A Schur complement for Rydberg atoms with blockade on a star with five arms

The bonds ⟨ij⟩ are 1–2, 1–3, 1–4, 1–5, 1–6. Each atom is 0 or 1 (excited, at energy δ), and bonded atoms are never both excited. Each allowed flip has amplitude −g. Enclose the lowest eigenvalue E₀ for
  (a) g = 1; δ = −3 on site 1 and −4 elsewhere
  (b) g = 1; δ = 2
  (c) g = 2 on site 1 and 1 elsewhere; δ = 4

Bounds, including intermediate ones, are rounded outwards (lower ones down, upper ones up). Percentages come from the rounded numbers as printed.

(a) No off-diagonal element is positive, so by Perron–Frobenius some ground state is nonnegative and has every symmetry. Up to the site permutations (2 3 4 5 6) and (2 3), the amplitudes (with their weights) are ψ₁ on 000000 (1), ψ₂ on 100000 (1), ψ₃ on 010000 (5), ψ₄ on 011000 (10), ψ₅ on 011100 (10), ψ₆ on 011110 (5), ψ₇ on 011111 (1). The weight w counts the configurations that share an amplitude. H is symmetric for the squared norm Σ wψ², and ⟨H⟩ = Σ wψ(Hψ)/Σ wψ². On the amplitudes, H acts as
  (Hψ)₁ = −ψ₂ − 5ψ₃
  (Hψ)₂ = −ψ₁ − 3ψ₂
  (Hψ)₃ = −ψ₁ − 4ψ₃ − 4ψ₄
  (Hψ)₄ = −2ψ₃ − 8ψ₄ − 3ψ₅
  (Hψ)₅ = −3ψ₄ − 12ψ₅ − 2ψ₆
  (Hψ)₆ = −4ψ₅ − 16ψ₆ − ψ₇
  (Hψ)₇ = −5ψ₆ − 20ψ₇

Single out ψ₇, which has the lowest diagonal entry. Call its index a, and write Hₐₖ for the coefficient of ψₖ in (Hψ)ₐ. The block Q of the other amplitudes has no positive off-diagonal element. So for any positive vector u, it exceeds the diagonal matrix of the ratios dₖ = (Qu)ₖ/uₖ by a sum of squares. Eliminating those amplitudes then proves H ≥ E, if E is below every dₖ and Σₖ HₐₖHₖₐ/(dₖ − E) ≤ Hₐₐ − E. With u = (1, …, 1) the ratios are −6, −4, −9, −13, −17, −20, and E = −22.29 passes:
  5/(−20 + 22.29) ≤ 2.1835 ≤ −20 + 22.29 = 2.29.

With u = (1, 1, 1, 1, 1, 3) the ratios are −6, −4, −9, −13, −21, −52/3, and E = −21.28 passes:
  5/(−52/3 + 21.28) ≤ 1.2669 ≤ −20 + 21.28 = 1.28.

For an upper bound, ψ = (0, 0, 0, 0, 1, 5, 21) has Hψ = (0, 0, 0, −3, −22, −105, −445) and ⟨H⟩ = (−220 − 2625 − 9345)/(10 + 125 + 441) = −6095/288 ≤ −21.1631. Second-order perturbation theory, Hₐₐ − Σₖ HₐₖHₖₐ/(Hₖₖ − Hₐₐ), gives −20 − 5/4 = −21.25, within the bounds.

Hence −21.28 ≤ E₀ ≤ −21.1631, a gap of 10% of the trial energy's depth below the best unsymmetrized configuration (at −20). Numerically (uncertified) E₀ ≈ −21.1803, so the lower bound has 85% of the slack.

(b) Now
  (Hψ)₁ = −ψ₂ − 5ψ₃
  (Hψ)₂ = −ψ₁ + 2ψ₂
  (Hψ)₃ = −ψ₁ + 2ψ₃ − 4ψ₄
  (Hψ)₄ = −2ψ₃ + 4ψ₄ − 3ψ₅
  (Hψ)₅ = −3ψ₄ + 6ψ₅ − 2ψ₆
  (Hψ)₆ = −4ψ₅ + 8ψ₆ − ψ₇
  (Hψ)₇ = −5ψ₆ + 10ψ₇

Single out ψ₁. With u = (1, …, 1) the ratios are 2, −2, −1, 1, 3, 5, and E = −3.59 passes:
  1/(2 + 3.59) + 5/(−2 + 3.59) ≤ 3.3236 ≤ 3.59.

With u = (2, 4, 2, 1, 1, 1) the ratios are 2, 0, −3/2, −2, 3, 5, and E = −2.36 passes:
  1/(2 + 2.36) + 5/(0 + 2.36) ≤ 2.3481 ≤ 2.36.

For an upper bound, ψ = (30, 7, 12, 5, 2, 1, 0) has Hψ = (−67, −16, −26, −10, −5, 0, −5) and ⟨H⟩ = (−2010 − 112 − 1560 − 500 − 100)/(900 + 49 + 720 + 250 + 40 + 5) = −2141/982 ≤ −2.1802. Second-order perturbation theory gives −1/2 − 5/2 = −3, provably too low.

Hence −2.36 ≤ E₀ ≤ −2.1802, a gap of 8.2% of the trial energy's depth below the best unsymmetrized configuration (at 0). Numerically E₀ ≈ −2.1836, so the lower bound has 98% of the slack.

(c) Now
  (Hψ)₁ = −2ψ₂ − 5ψ₃
  (Hψ)₂ = −2ψ₁ + 4ψ₂
  (Hψ)₃ = −ψ₁ + 4ψ₃ − 4ψ₄
  (Hψ)₄ = −2ψ₃ + 8ψ₄ − 3ψ₅
  (Hψ)₅ = −3ψ₄ + 12ψ₅ − 2ψ₆
  (Hψ)₆ = −4ψ₅ + 16ψ₆ − ψ₇
  (Hψ)₇ = −5ψ₆ + 20ψ₇

Single out ψ₁. With u = (1, …, 1) the ratios are 4, 0, 3, 7, 11, 15, and E = −2.63 passes:
  4/(4 + 2.63) + 5/(0 + 2.63) ≤ 2.5045 ≤ 2.63.

With u = (3, 2, 1, 1, 1, 1) the ratios are 4, 2, 1, 7, 11, 15, and E = −1.95 passes:
  4/(4 + 1.95) + 5/(2 + 1.95) ≤ 1.9381 ≤ 1.95.

For an upper bound, ψ = (24, 8, 5, 1, 0, 0, 0) has Hψ = (−41, −16, −8, −2, −3, 0, 0) and ⟨H⟩ = (−984 − 128 − 200 − 20)/(576 + 64 + 125 + 10) = −1332/775 ≤ −1.7187. Second-order perturbation theory gives −1 − 5/4 = −2.25, provably too low.

Hence −1.95 ≤ E₀ ≤ −1.7187, a gap of 13% of the trial energy's depth below the best unsymmetrized configuration (at 0). Numerically E₀ ≈ −1.7299, so the lower bound has 95% of the slack.